Ising triangular-lattice fragment of four spins with a mode that stretches one bond and shortens another

With Pauli matrices X, Y, Z, and no cut-off on the quanta, whose energy is the unit,
H = h + a†a + gV(a + a†), g = 0.8,
h = 0.5(X₁ + X₂ + X₃ + X₄) − 0.5(Z₁Z₂ + Z₂Z₃ + Z₂Z₄ + Z₃Z₄),
V = Z₁Z₂ − Z₂Z₃.
Enclose the lowest energy E.

Bounds are rounded outwards (lower ones down, upper ones up). Gaps come from the printed numbers.

h has the lowest level −2.655. With |A|² = A†A, dropping |a + gV|² leaves h − 0.64V² ≥ −4.241, where
V² = 2 − 2Z₁Z₃.
The bound ignores the commutators
C = [h, V] = −i(Y₁Z₂ + Z₁Y₂ − Y₂Z₃ − Z₂Y₃),
D = [V, C] = −2(X₁ + X₃) − 4X₂ + 4Z₁X₂Z₃,
C†C = 4 + 2(X₁X₂ − Y₁Y₃ − Z₁Z₃ + X₂X₃).

Eigenstates have ⟨[H, Va]⟩ = ⟨(C − V)a − gV²⟩ = 0. Adding cg times this and its adjoint turns the square into |a + g(1 − c)V − gcC|², and leaves h − g²[(1 + c²)V² − c(1 − c)D + c²C†C]. Its lowest level, a lower bound on E for any c, is at least −4.099 at c = 0.03, −4.023 at 0.05, −3.910 at 0.1, −3.941 at 0.15 and −4.111 at 0.2 (near the best of eleven values tried, 10 ms in all). For c = 0.1 the operator is
h − 0.6464V² + 0.0576D − 0.0064C†C = −1.3184 + 0.3848(X₁ + X₃) + 0.2696X₂ + 0.5X₄ − 0.0128(X₁X₂ − Y₁Y₃ + X₂X₃) − 0.5(Z₁Z₂ + Z₂Z₃ + Z₂Z₄ + Z₃Z₄) + 1.3056Z₁Z₃ + 0.2304Z₁X₂Z₃.

The adiabatic bound works with the coordinate q = (a + a†)/2 instead. The zero-point energy of an oscillator of frequency κ gives a†a ≥ (1 − κ²)q² − (1 − κ)/2, and what is left can be minimized at each q. The lowest level of h + 1.6qV is concave in q, so it lies above its chords, and its slope is at most 3.2 in size. At q = −2, −1.75, …, 2 it is at least −7.014, −6.234, −5.462, −4.706, −3.981, −3.332, −2.871, −2.671, −2.655, −2.806, −3.206, −3.821, −4.534, −5.285, −6.055, −6.834, −7.619. With κ = 0.1 the worst piece is −1.381 − 3.116q + 0.99q² − 0.45, at q ≈ 1.574, so E ≥ −4.283. A finer and wider grid gives −4.282 at κ = 0.1, and a coherent state at q = 1.5625 gives E ≤ −3.807.

Ritz gives −2.949 with 1 quantum, −3.244 with 2, −3.652 with 4 and −3.8234 with 8. From below, E ≥ x if every 16×16 pivot Fₙ = h + n − x − (n + 1)g²VFₙ₊₁⁻¹V is positive, where a completed square shows Fₙ ≥ n/2 for large n. With that and Ritz at 25 quanta, E is in [−3.8278670, −3.8278669] (50 ms). Relative to the shift from h's level (≈ 1.17) the gaps are 35% (square), 7.0% (commutator) and 39% (adiabatic).

uncertified means | h | V² | D | C†C
lowest level at c = 0 | −1.99 | 3.51 | 8.15 | 6.36
at c = 0.1 | −1.77 | 3.64 | 4.33 | 6.25
Ritz state, with ⟨a†a⟩ ≈ 2.3 | −1.45 | 3.84 | 1.92 | 6.36

As g varies, with the lower bounds on the left:
g | square | commutator (c) | adiabatic (κ) | E | coherent state
0.2 | −2.700 | −2.679 (0.2) | −2.707 (0.92) | [−2.670, −2.669] | −2.655
0.4 | −2.879 | −2.775 (0.2) | −2.844 (0.65) | [−2.728, −2.727] | −2.659
0.6 | −3.341 | −3.068 (0.2) | −3.267 (0.2) | [−2.955, −2.954] | −2.821
0.8 | −4.241 | −3.910 (0.1) | −4.282 (0.1) | [−3.828, −3.827] | −3.807
1.2 | −7.264 | −6.964 (0.05) | −7.423 (0.05) | [−6.936, −6.935] | −6.932
1.6 | −11.684 | −11.420 (0.02) | −11.889 (0) | [−11.390, −11.389] | −11.385